Rydberg blockade on a 14-site patch of the honeycomb lattice, at detuning Δ = 2

14 atoms sit on a triangular grid of spacing 1 (dots are empty):
 1   .   .   .   .   2
   3   4   .   5   6
 .   .   7   8   .   .
   9  10   .  11  12
13   .   .   .   .  14
A radius of 2.3 blockades 35 pairs. No such pair may be doubly excited. In units of half the Rabi frequency, H = −Σ σˣᵢ − Δk on the allowed configurations, where k counts excited atoms and Δ = 2. Bound the lowest energy E₀.

Bounds, including those on Hψ/ψ, ⟨k⟩ and the cliques' levels, are rounded outwards (lower ones down, upper ones up). Widths come from the printed bounds.

Keeping the blockade only inside the cliques {1,3,4}, {2,5,6}, {7,8,10,11}, {9,13}, {12,14} enlarges the space, which can only lower the energy. Each clique is then a superatom whose drive grows as √size, with lowest level −(2 + √(4 + 4×4))/2 > −3.237, −(2 + √(4 + 4×3))/2 = −3 and −(2 + √(4 + 4×2))/2 > −2.733, so E₀ ≥ −3.237 − 2×3 − 2×2.733 = −14.703.

Off-diagonal elements are ≤ 0, so E₀ ≥ min Hψ/ψ for any ψ > 0 (Barta). The N(k) configurations with k excitations leave at most F(k) atoms free to be excited. Take ψ = 1.05ᵏ. Then Hψ/ψ (last column) is lowest for an excited set that leaves the most free:
k | N | such a set | its free atoms | F | −k/1.05 − 2k − 1.05F ≥
0 | 1 | {} | {1…14} | 14 | −14.7
1 | 14 | {1} | {2,5…14} | 11 | −14.51
2 | 56 | {1,2} | {7…14} | 8 | −14.31
3 | 80 | {1,2,13} | {7,8,11,12,14} | 5 | −14.11
4 | 43 | {1,2,7,13} | {12,14} | 2 | −13.91
5 | 6 | {1,2,7,12,13} | {} | 0 | −14.77
So this ψ gives E₀ ≥ −14.77. From above, ψ = 2ᵏ weights the rows by N×4ᵏ ≈ 1, 56, 896, 5120, 11,008, 6144. The unrounded weights give ⟨k⟩ ≥ 3.959, so E₀ ≤ −(2 + 2/2)⟨k⟩ ≤ −11.87.

Now let ψ be any function of k. Barta gives E₀ ≥ −14.19 if every ratio r(k) = ψ(k+1)/ψ(k) has F(k)r(k) ≤ 14.19 − 2k − k/r(k−1). Rounding each down:
  r(0) = 14.19/14 → 1.013
  r(1) = (14.19 − 2 − 1/1.013)/11 → 1.018
  r(2) = (14.19 − 4 − 2/1.018)/8 → 1.028
  r(3) = (14.19 − 6 − 3/1.028)/5 → 1.054
  r(4) = (14.19 − 8 − 4/1.054)/2 → 1.197
and finally 14.19 − 10 − 5/1.197 ≈ 0.013 ≥ 0. This is a tridiagonal eigenproblem with squared off-diagonals (k+1)F(k) = 14, 22, 24, 20, 10. Rayleigh's upper bound replaces F(k) by its mean (k+1)N(k+1)/N(k), giving 14, 2²×56/14 ≈ 16.0, 3²×80/56 ≈ 12.9, 4²×43/80 ≈ 8.60, 5²×6/43 ≈ 3.49.

Or each excited atom brings its own factor:
atoms | neighbours | factor | true occupation ≈
1, 2, 13, 14 | 1: {3,4} | 1.56 | 0.73
3, 6, 9, 12 | 3: {1,4,7,9,10} | 0.87 | 0.08
4, 5, 10, 11 | 4: {1,3,5,7,8,9,10} | 0.43 | 0.01
7, 8 | 7: {3,4,5,8,9,10,11} | 1.22 | 0.37
Of the 200 configurations, none is worse than the first of these three:
  {2,4,11,13} excited, none free: −8 − 2/1.56 − 2/0.43 ≥ −13.934
  {1,2,7,12,13} excited, none free: −10 − 3/1.56 − 1/1.22 − 1/0.87 ≥ −13.893
  none excited, all free: −4×1.56 − 4×0.87 − 4×0.43 − 2×1.22 ≥ −13.880
So E₀ ≥ −13.934, against −14.77 with one factor.

Barta's and Rayleigh's bounds, each optimized separately, with parameters counted after symmetry and widths relative to the 2.844 that driving provably gains below −10:
  ψ(k), from the two tridiagonal eigenvalues (5 parameters): [−14.1861, −11.9763], 78%
  a factor per excited atom (4 parameters): [−13.8929, −12.7806], 39%
  × a function of k (8 parameters): [−13.3236, −12.7865], 19%
  × a factor per free atom (11 parameters): [−12.9433, −12.8399], 3.6%
  × pair factors at distance 2 in the blockade graph (18 parameters): [−12.8963, −12.8413], 1.9%
  eigenvector (all 200 configurations): [−12.8441, −12.8440]

Elsewhere ψ(k) gives [−3.02, −2.73] at Δ = −4, [−8.10, −6.40] at Δ = 0 and [−100.50, −100.17] at Δ = 20. For large Δ the ends approach −5Δ − 10/Δ and −5Δ − 3.49/Δ.